Ising model on the triangular lattice, with J₁, J₃, J₄, J₅, J₆ and J₇

The infinite triangular lattice consists of the integer points (x, y), with metric R² = x² + xy + y². Each site has a spin σ = ±1, and H = Σ J σᵢσⱼ, counting each pair once, with couplings labelled by symmetry class.

class | R² | example | pairs per site
1 | 1 | (0,0) to (1,0) | 3
3 | 4 | (0,0) to (2,0) | 3
4 | 7 | (0,0) to (2,1) | 6
5 | 9 | (0,0) to (3,0) | 3
6 | 12 | (0,0) to (2,2) | 3
7 | 13 | (0,0) to (3,1) | 6

Bound the ground-state energy per site, E₀, for (J₁, J₃, J₄, J₅, J₆, J₇) = (−5, 1, −2, −5, 4, 2), (20, 13, 15, 15, 2, 10), (−12, 4, 9, 13, −7, 11) and (3, 1, 1, −1, 1, 1).

With spatial averages C = ⟨σᵢσⱼ⟩, the energy per site is E = 3J₁C₁ + 3J₃C₃ + 6J₄C₄ + 3J₅C₅ + 3J₆C₆ + 6J₇C₇. An inequality that holds in every state of a small cluster can be averaged over all the cluster's symmetry images. That makes it a linear constraint on these moments in any configuration, periodic or not. Below, a, b, c, … are the values on a cluster's sites, in order, and brackets give the classes of their pairs. Each step adds a constraint that the last optimum violates, and minimizes E again. The steps were picked from a wider search, with the final certificate known.

For (−5, 1, −2, −5, 4, 2), E = −15C₁ + 3C₃ − 12C₄ − 15C₅ + 12C₆ + 12C₇. Term by term, E ≥ −69 at the moments (C₁, C₃, C₄, C₅, C₆, C₇) = (1, −1, 1, 1, −1, −1).
On the triangle a (0,0), b (0,1), c (3,1) [ab in class 1; bc in 5; ac in 7], ⟨(a−b+c)²⟩ = 3 − 2C₁ − 2C₅ + 2C₇ ≥ 1, as the sum is odd, so L₁ = 1 − C₁ − C₅ + C₇ ≥ 0. It was −2 at the last optimum; now linear programming gives E ≥ −45 at (1, −1, 1, 1, −1, 1).
On the triangle a (1,−2), b (3,0), c (0,1) [ac, bc in 4; ab in 6], (a+b−c)² ≥ 1 gives L₂ = 1 − 2C₄ + C₆ ≥ 0. It was −2; now E ≥ −33 at (1, −1, 0, 1, −1, 1).
On (0,0), (1,0), (3,0) [ab in 1; bc in 3; ac in 5], (b+c−a)² ≥ 1 gives L₃ = 1 − C₁ + C₃ − C₅ ≥ 0. It was −2; now E ≥ −27 at (1, −1, 0, −1, −1, −1).
On (2,−2), (−2,0), (0,2) [all pairs in class 6], (a+b+c)² ≥ 1 gives L₄ = 1 + 3C₆ ≥ 0. It was −2; now E ≥ −23 at (1, −1, 1/3, −1, −1/3, −1).
On (0,0), (1,0), (3,1) [ab in 1; bc in 4; ac in 7], (a−b+c)² ≥ 1 gives L₅ = 1 − C₁ − C₄ + C₇ ≥ 0. It was −4/3, but (1, 1/3, 1/3, 1/3, −1/3, 1/3) still reaches −23.
On a (3,−1), b (0,0), c (−1,1), d (2,2), e (1,3) [bc, de in 1; ab, ad in 4; ac, ae, bd, ce in 6; be, cd in 7], ⟨(a−b+c−d+e)²⟩ = 5 − 4C₁ − 4C₄ + 8C₆ − 4C₇ ≥ 1, so L₆ = 1 − C₁ − C₄ + 2C₆ − C₇ ≥ 0. It was −4/3, but (1/3, −1/3, 1/3, 1/3, −1/3, −1/3) still reaches −23.
On a (0,−2), b (0,0), c (1,0), d (2,0), e (−2,2) [bc, cd in 1; ab, bd, be in 3; ac, ce in 4; ad, ae, de in 6], ⟨(a+b−c+d+e)²⟩ = 5 − 4C₁ + 6C₃ − 4C₄ + 6C₆ ≥ 1, so L₇ = 2 − 2C₁ + 3C₃ − 2C₄ + 3C₆ ≥ 0. It was −4/3, but (1/15, −1/15, 1/3, 13/15, −1/3, −1/15) still reaches −23.
On (0,0), (3,0), (1,3) [bc in 4; ab in 5; ac in 7], (a−b+c)² ≥ 1 gives L₈ = 1 − C₄ − C₅ + C₇ ≥ 0. It was −4/15; now E ≥ −65/3 at (1/3, 1/9, 1/3, 1/3, −1/3, −1/3).
On a (3,−1), b (−1,0), c (0,0), d (2,0), e (0,3), add these lines, whose means follow the arrows:
  −(ad + bc) → −2C₁
  cd → C₃
  −(ac + de) → −2C₄
  −(bd + ce) → −2C₅
  ab + ae + be → 3C₇
Over 2⁵ states the least sum is −2, so L₉ = 2 − 2C₁ + C₃ − 2C₄ − 2C₅ + 3C₇ ≥ 0. It was −8/9; now E ≥ −61/3 at (1/9, 1/9, 1/9, 1, −1/3, 1/9).
The certificate is E + 61/3 = 5L₁ + (4/3)L₄ + 4L₆ + 2L₈ + 3L₉ + 2(1 − C₅), in which no term is negative. From above, a search of periodic cells suggests σ = −1 only where y ≡ 0 mod 3 (3-site cell). Per cell 4 of 9, 4 of 9, 8 of 18, 0 of 9, 6 of 9 and 8 of 18 pairs are antiparallel, which matches the optimum, so E₀ = −61/3.
Relative to the ordering energy (a uniformly random configuration’s energy minus this one’s), 61/3, the gap went 239%, 121%, 62%, 33%, 13%, 13%, 13%, 13%, 6.6%, 0, and dropping one constraint reopens it to 21% (L₁), 11% (L₄), 13% (L₆), 3.3% (L₈) or 6.6% (L₉). For general couplings the multipliers are 2J₄ + 2J₇ − 2J₁ − 5J₃ on L₁, (2J₁ + 2J₃ + 4J₄ + 3J₆ + 4J₇)/3 on L₄, −J₁ − J₃ − 2J₄ − 2J₇ on L₆, J₁ − 5J₃ − 4J₄ + 2J₇ on L₈, 3J₃ on L₉ and J₁ + 4J₃ + 2J₄ − 3J₅ − 4J₇ on (1 − C₅). Varying J₃ alone, the proof holds for 1/2 ≤ J₃ ≤ 7/5.

For (20, 13, 15, 15, 2, 10), E = 60C₁ + 39C₃ + 90C₄ + 45C₅ + 6C₆ + 60C₇. With L₁ to L₉, E ≥ −296 at (−1, −1, −1, −1, −1/3, −1).
On (3,0), (0,1), (1,3) [all pairs in class 4], (a+b+c)² ≥ 1 gives L₁₀ = 1 + 3C₄ ≥ 0. It was −2; now E ≥ −236 at (−1, −1, −1/3, −1, −1/3, −1).
On (1,−3), (−3,0), (0,1) [all pairs in class 7], (a+b+c)² ≥ 1 gives L₁₁ = 1 + 3C₇ ≥ 0. It was −2; now E ≥ −196 at (−1, −1, −1/3, −1, −1/3, −1/3).
On (0,0), (1,0), (0,1) [all pairs in class 1], (a+b+c)² ≥ 1 gives L₁₂ = 1 + 3C₁ ≥ 0. It was −2; now E ≥ −464/3 at (−1/3, −1, −1/3, −1, −1/9, −1/3).
On (0,0), (3,0), (0,3) [all pairs in class 5], (a+b+c)² ≥ 1 gives L₁₃ = 1 + 3C₅ ≥ 0. It was −2; now E ≥ −374/3 at (−1/3, −1, −1/3, −1/3, −1/9, −1/3).
On (0,0), (2,0), (0,2) [all pairs in class 3], (a+b+c)² ≥ 1 gives L₁₄ = 1 + 3C₃ ≥ 0. It was −2; now E ≥ −100 at (−1/3, −1/3, −1/3, −1/3, −1/3, −1/3).
On a (3,−1), b (0,0), c (3,0), d (0,1), e (3,1), f (0,3), g (1,3), add:
  ac + bd + ce + fg → 4C₁
  ae + df + eg → 3C₃
  ab + ad + cd + cg + dg + ef → 6C₄
  bc + bf + cf + de → 4C₅
  ag → C₆
  af + be + bg → 3C₇
Over 2⁷ states the least sum is −3, so L₁₅ = 3 + 4C₁ + 3C₃ + 6C₄ + 4C₅ + C₆ + 3C₇ ≥ 0. It was −4; now E ≥ −62 at (−1/3, −1/3, −1/3, 1/3, 1, −1/3).
On a (3,−1), b (0,0), c (3,0), d (0,1), e (3,1), f (0,2), g (0,3), add:
  ac + bd + ce + df + fg → 5C₁
  ae + bf + dg → 3C₃
  ab + ad + cd + cf + ef + eg → 6C₄
  af + bc + bg + cg + de → 5C₅
  ag + be → 2C₇
Over 2⁷ states the least sum is −3, so L₁₆ = 3 + 5C₁ + 3C₃ + 6C₄ + 5C₅ + 2C₇ ≥ 0. It was −2/3; now E ≥ −296/5 at (−1/3, −1/3, −1/3, 7/15, 7/15, −1/3).
The certificate is E + 296/5 = (48/5)L₁₀ + (56/5)L₁₁ + 5L₁₂ + (14/5)L₁₄ + 6L₁₅ + (21/5)L₁₆. Take σ = −1 only where x − y ≡ 0, 1, 3, 4, 7 mod 10 (10-site cell). Per cell 20 of 30, 20 of 30, 40 of 60, 8 of 30, 8 of 30 and 40 of 60 pairs are antiparallel, which matches the optimum, so E₀ = −296/5.
Relative to the ordering energy, 296/5, the gap went 400%, 299%, 231%, 161%, 111%, 69%, 4.7%, 0, and dropping one constraint reopens it to 26% (L₁₀), 28% (L₁₁), 14% (L₁₂), 4.7% (L₁₄), 8.1% (L₁₅) or 4.7% (L₁₆). As C₅ = 7/15 − (2/5)L₁₀ − (2/15)L₁₁ − (1/3)L₁₂ − (1/5)L₁₄ + (1/5)L₁₆, any configuration within ε of E₀ has 7/15 − (1/14)ε ≤ C₅ ≤ 7/15 + (1/21)ε.

For (−12, 4, 9, 13, −7, 11), E = −36C₁ + 12C₃ + 54C₄ + 39C₅ − 21C₆ + 66C₇. With L₁ to L₁₆, E ≥ −114 at (1, −1/3, −1/3, −1/3, 1, −1/3).
On (0,0), (1,0), (2,2) [ab in 1; bc in 4; ac in 6], (b+c−a)² ≥ 1 gives L₁₇ = 1 − C₁ + C₄ − C₆ ≥ 0. It was −4/3; now E ≥ −82 at (11/15, −1/3, −1/3, −1/3, −1/15, −1/3).
On (0,0), (1,0), (2,0) [ab, bc in 1; ac in 3], (a−b+c)² ≥ 1 gives L₁₈ = 1 − 2C₁ + C₃ ≥ 0. It was −4/5; now E ≥ −226/3 at (11/27, −5/27, −1/3, −1/3, 7/27, −1/3).
On a (0,0), b (1,0), c (3,0), d (−1,3), e (1,3), add:
  ab → C₁
  bc + de → 2C₃
  ad + bd + ce → 3C₄
  ac + be → 2C₅
  ae + cd → 2C₇
Over 2⁵ states the least sum is −2, so L₁₉ = 2 + C₁ + 2C₃ + 3C₄ + 2C₅ + 2C₇ ≥ 0. It was −8/27; now E ≥ −374/5 at (7/15, −1/15, −1/3, −1/3, 1/5, −1/3).
On a (0,0), b (1,0), c (0,1), d (1,1), e (2,2) [ab, ac, bc, bd, cd in 1; ad, de in a further class 2, with R² = 3; be, ce in 4; ae in 6], ⟨(b+c+e−a−d)²⟩ = 5 − 6C₁ + 4C₄ − 2C₆ ≥ 1, so L₂₀ = 2 − 3C₁ + 2C₄ − C₆ ≥ 0. It was −4/15; now E ≥ −72 at (1/3, 0, −1/3, −1/3, 1/3, −1/3).
On a (0,−2), b (2,−2), c (−1,−1), d (−2,0), e (2,0), f (1,1), g (−2,2), k (0,2), add:
  −3(ac + cd + ef + fk) → −12C₁
  2(ad + ek) → 4C₃
  2(bc + bf + cg + fg) → 8C₄
  −2(ae + dk) − 4cf → −8C₆
  3(af + ce + ck + df) → 12C₇
  4bg − 2(ak + de) → 0, in a further class 8, with R² = 16
Over 2⁸ states the least sum is −12, so L₂₁ = 3 − 3C₁ + C₃ + 2C₄ − 2C₆ + 3C₇ ≥ 0. It was −1/3; now E ≥ −346/5 at (7/15, −1/15, −1/3, −1/3, −1/15, −1/3).
The certificate is E + 346/5 = (54/5)L₁₀ + (59/5)L₁₁ + 13L₁₃ + (9/5)L₁₈ + (3/5)L₂₀ + (51/5)L₂₁. Take σ = −1 only where x − y ≡ 0, 1, 2, 3, 4 mod 10 (10-site cell). Per cell 8 of 30, 16 of 30, 40 of 60, 20 of 30, 16 of 30 and 40 of 60 pairs are antiparallel, which matches the optimum, so E₀ = −346/5.
Relative to the ordering energy, 346/5, the gap went 65%, 18%, 8.9%, 8.1%, 4.0%, 0, and dropping one constraint reopens it to 4.3% (L₁₀), 30% (L₁₁), 27% (L₁₃), 1.2% (L₂₀) or 4.0% (L₂₁). Dropping just L₁₈ costs nothing. The simpler choice of σ = −1 only where y ≡ 0, 1, 2 mod 6 (6-site cell) has moments (5/9, 1/9, −1/3, −1/3, −1/3, −1/3), so the certificate's nonzero term is L₂₁ = 4/9, and it lies (51/5)·(4/9) = 68/15 above the lower bound.

For (3, 1, 1, −1, 1, 1), E = 9C₁ + 3C₃ + 6C₄ − 3C₅ + 3C₆ + 6C₇. With L₁ to L₂₁, E ≥ −12 at (−1/3, −1/3, −1/3, 1, −1/3, −1/3).
On a (4,−1), b (0,0), c (1,0), d (0,1), e (2,2) [bc, bd, cd in 1; ac, ae, ce, de in 4; ad, be in 6; ab in 7], ⟨(a+b+c+d+e)²⟩ = 5 + 6C₁ + 8C₄ + 4C₆ + 2C₇ ≥ 1, so L₂₂ = 2 + 3C₁ + 4C₄ + 2C₆ + C₇ ≥ 0. It was −4/3; now E ≥ −10 at (−1/3, −1/3, −1/3, 1, 1/3, −1/3).
On a (0,0), b (1,0), c (2,0), d (3,0), e (0,1), f (1,1), g (2,1), k (−1,2), l (0,2), m (1,2), o (2,2), add:
  3(ab + cd + kl + mo) + 2(bc + be + bf + cf + cg + ef + el + fg + fl + fm + gm + lm) + ae + dg + ek + go → 40C₁
  2(bm + cl + eg) − (ac + al + bd + bk + co + dm + km + lo) → −2C₃
  3(am + bo + ck + dl) + ag + de + eo + gk → 16C₄
  −8(ad + ko) → −16C₅
  9(ao + dk) → 18C₆
  2(bg + bl + ce + cm + em + gl) + af + df + fk + fo − 8(ak + do) → 0, in class 2
Over 2¹¹ states the least sum is −24, so L₂₃ = 12 + 20C₁ − C₃ + 8C₄ − 8C₅ + 9C₆ ≥ 0. It was −2; now E ≥ −28/3 at (−1/3, −1/3, −1/3, 1, 5/9, −1/3).
The certificate is E + 28/3 = (10/9)L₁₀ + 2L₁₁ + (7/9)L₁₂ + (10/9)L₁₄ + (1/3)L₂₃ + (1/3)(1 − C₅). Take σ = −1 only at (0,0), (2,0), (0,1), (1,2), with periods (3,0), (0,3) (9-site 3×3 cell). Per cell 18 of 27, 18 of 27, 36 of 54, 0 of 27, 6 of 27 and 36 of 54 pairs are antiparallel, which matches the optimum, so E₀ = −28/3.
Relative to the ordering energy, 28/3, the gap went 29%, 7.1%, 0, and dropping one constraint reopens it to 7.1% (L₁₀), 7.1% (L₁₁), 6.5% (L₁₂), 7.1% (L₁₄) or 7.1% (L₂₃). For general couplings the multipliers are (18J₄ − 8J₆)/9 on L₁₀, 2J₇ on L₁₁, (9J₁ − 20J₆)/9 on L₁₂, (9J₃ + J₆)/9 on L₁₄, J₆/3 on L₂₃ and (−9J₅ − 8J₆)/3 on (1 − C₅). Varying J₄ alone, the proof holds for J₄ ≥ 4/9.

The searches whose results were kept took 2 s.